Order of two Bloch levels at Γ in a hexagonal lattice with space group P31m

A particle in the infinite continuum has H = −∇² + V, with

V = 0.1 C₁ + 0.05 C₂ − 0.05 C₃
C₁ = cos z
C₂ = [cos x + cos y + cos(x − y)] sin z
C₃ = sin(2x − y) − sin(x − 2y) − sin(x + y)

The coordinates are the phases bᵢ·r of the cell's reciprocal basis, so ∇² = ∂x² + ∂x∂y + ∂y² + 0.25∂z², with energies in units of ħ²b₁²/2m. Reciprocal vectors G = (h, j, l) have integer entries, and |G|² = h² + hj + j² + 0.25l².

At Bloch vector k = (0, 0, 0), sector A is odd under (x, y, z) → (−x, −x + y, z) and (x − y, −y, z). Sector B is even under (−x, −x + y, z) and (y, x, z). Bound their lowest levels, E_A and E_B, and Δ = E_B − E_A.

Bounds are rounded outwards (lower ones down, upper ones up). Percentages, and bounds on Δ for this V, come from the printed numbers.

Term by term V ≥ −(0.1×1 + 0.05×3 + 0.05×3) = −0.4, and subdividing the cell proves V ≥ v = −0.23.

Sector A has symmetrized waves of kinetic energy 1, 1.25, 1.25, …, of which ten are needed.

function | kinetic energy t | mean square
f₁ = sin x − sin y − sin(x − y) | 1 | 3/2
f₂ = [sin x − sin y − sin(x − y)] sin z | 1.25 | 3/4
f₃ = [sin x − sin y − sin(x − y)] cos z | 1.25 | 3/4
f₄ = [sin x − sin y − sin(x − y)] sin 2z | 2 | 3/4
f₅ = [sin x − sin y − sin(x − y)] cos 2z | 2 | 3/4
f₆ = [sin 2x − sin 2y − sin(2x − 2y)] sin z | 4.25 | 3/4
f₇ = [sin 2x − sin 2y − sin(2x − 2y)] sin 2z | 5 | 3/4
f₈ = cos(3x − 2y) − cos(3x − y) − cos(2x − 3y) + cos(2x + y) + cos(x − 3y) − cos(x + 2y) | 7 | 3
f₉ = cos(3x − 2y + z) − cos(3x − y + z) − cos(2x − 3y − z) + cos(2x + y − z) + cos(x − 3y − z) − cos(x + 2y − z) | 7.25 | 3
f₁₀ = cos(3x − 2y − z) − cos(3x − y − z) − cos(2x − 3y + z) + cos(2x + y + z) + cos(x − 3y + z) − cos(x + 2y + z) | 7.25 | 3

C₁f₁ = f₃
C₂f₁ = −f₂ + (1/2) f₆
C₃f₁ = (1/2) f₈
Vf₁ = −0.05 f₂ + 0.1 f₃ + 0.025 f₆ − 0.025 f₈
C₁f₃ = (1/2) f₁ + (1/2) f₅
C₂f₃ = −(1/2) f₄ + (1/4) f₇
C₃f₃ = (1/4) f₉ + (1/4) f₁₀
Vf₃ = 0.05 f₁ − 0.025 f₄ + 0.05 f₅ + 0.0125 f₇ − 0.0125 f₉ − 0.0125 f₁₀

So f₁ has energy θ = 1, and squared couplings (after normalization) w₂ = 0.05²/2 = 0.00125, w₃ = 0.1²/2 = 0.005, w₆ = 0.025²/2 = 0.0003125 and w₈ = 0.025²×2 = 0.00125. Orthogonal to f₁ and f₃, H ≥ t + v ≥ 1.25 − 0.23 = 1.02. So E = 0.9609 is a lower bound if the Schur complement of H − E on f₁ and f₃ is nonnegative. Each other function lowers that by at most the product of its couplings over t + v − E, which leaves 3/2 × [[a, b], [b, c]], with
a = 0.0391 − 0.00125/0.0591 − 0.0003125/3.0591 − 0.00125/5.8091 ≥ 0.01763
c = 0.14455 − 0.0015625/0.8091 − (1/12800)/3.8091 − 0.000625/6.0591 ≥ 0.14249
b = 0.05
As a > 0 and ac ≥ b², E_A ≥ 0.9609. From above, f₁ + u f₃ has energy (1 + 0.1 u + 0.625 u²)/(1 + 0.5 u²), and u = −0.37 gives E_A ≤ 0.9814.

Sector B starts at t = 0, 0.25, 0.25, …, of which eight are needed.

function | t | mean square
g₁ = 1 | 0 | 1
g₂ = cos z | 0.25 | 1/2
g₃ = cos 2z | 1 | 1/2
g₄ = [cos x + cos y + cos(x − y)] sin z | 1.25 | 3/4
g₅ = [cos x + cos y + cos(x − y)] sin 2z | 2 | 3/4
g₆ = sin(2x − y) − sin(x − 2y) − sin(x + y) | 3 | 3/2
g₇ = sin(2x − y + z) − sin(x − 2y − z) − sin(x + y − z) | 3.25 | 3/2
g₈ = sin(2x − y − z) − sin(x − 2y + z) − sin(x + y + z) | 3.25 | 3/2

C₁g₁ = g₂
C₂g₁ = g₄
C₃g₁ = g₆
Vg₁ = 0.1 g₂ + 0.05 g₄ − 0.05 g₆
C₁g₂ = (1/2) g₁ + (1/2) g₃
C₂g₂ = (1/2) g₅
C₃g₂ = (1/2) g₇ + (1/2) g₈
Vg₂ = 0.05 g₁ + 0.05 g₃ + 0.025 g₅ − 0.025 g₇ − 0.025 g₈

Here θ = 0, and w₂ = 0.1²/2 = 0.005, w₄ = 0.05²×(3/4) = 0.001875 and w₆ = 0.05²×(3/2) = 0.00375. Keeping g₁ and g₂, with E = −0.0219 below 0.25 − 0.23:
a = 0.0219 − 0.001875/1.0419 − 0.00375/2.7919 ≥ 0.01875
c = 0.13595 − 0.00125/0.7919 − (3/6400)/1.7919 − 0.001875/3.0419 ≥ 0.13349
b = 0.05
As a > 0 and ac ≥ b², E_B ≥ −0.0219. From above, g₁ + u g₂ has energy (0.1 u + 0.125 u²)/(1 + 0.5 u²), and u = −0.37 gives E_B ≤ −0.0186.

So far −1.0033 ≤ Δ ≤ −0.9795, which already puts B lower. Now let P project on a sector's n functions of least kinetic energy, listed above or not. Ritz's upper bound ignores the rest. Schur's lower bound keeps the couplings to them, but lowers V to −0.23 among them. Aronszajn's lowers W = V + 0.23 ≥ 0 to WP(PWP)⁻¹PW, and also bounds the second level, which Temple's inequality needs.

sector | n | Ritz (upper) | Schur | Aronszajn | Temple | (upper − best lower)/splitting | time
A | 1 | 1.000 | 0.930 | 0.940 | 0.609 | 6.0% | 4 ms
A | 3 | 0.97710 | 0.97647 | 0.97648 | 0.97036 | 0.062% | 4 ms
A | 7 | 0.97686 | 0.97654 | 0.97654 | 0.97108 | 0.032% | 4 ms
A | 16 | 0.97677 | 0.97655 | 0.97655 | 0.97212 | 0.022% | 5 ms
A | 37 | 0.97655945 | 0.97655943 | 0.97655943 | 0.97655880 | 2.0×10⁻⁶% | 8 ms
B | 1 | 0.000 | −0.064 | −0.055 | −0.532 | 5.5% | 5 ms
B | 3 | −0.0186 | −0.0219 | −0.0219 | −0.0408 | 0.33% | 5 ms
B | 8 | −0.0201 | −0.0216 | −0.0216 | −0.0348 | 0.15% | 5 ms
B | 20 | −0.0214229 | −0.0214241 | −0.0214241 | −0.0214466 | 0.00012% | 6 ms

Hence −0.99798355 ≤ Δ ≤ −0.99798233, and B is lower. Among all the levels at this k (uncertified), E_B is band 1.

First-order perturbation theory gives Δ = −1. Second order gives 1 − 0.00625/0.25 − 0.0003125/3.25 − 0.00125/6 ≈ 0.97470 for A, which is provably too low, by about 0.19% of |Δ|. For B it gives 0 − 0.005/0.25 − 0.001875/1.25 − 0.00375/3 ≈ −0.02275, which is provably too low, by about 0.13% of |Δ|.

With λV in place of V, the two unrounded second-order sums predict Δ ≈ −1 + 0.002554 λ².

λ | predicted | certified Δ
−1 | −0.997 | [−0.998, −0.997]
0.25 | −1.00 | [−1.000, −0.999]
0.5 | −0.999 | [−1.000, −0.999]
1 | −0.997 | [−0.998, −0.997]
2 | −0.990 | [−0.996, −0.995]
4 | −0.959 | [−0.997, −0.996]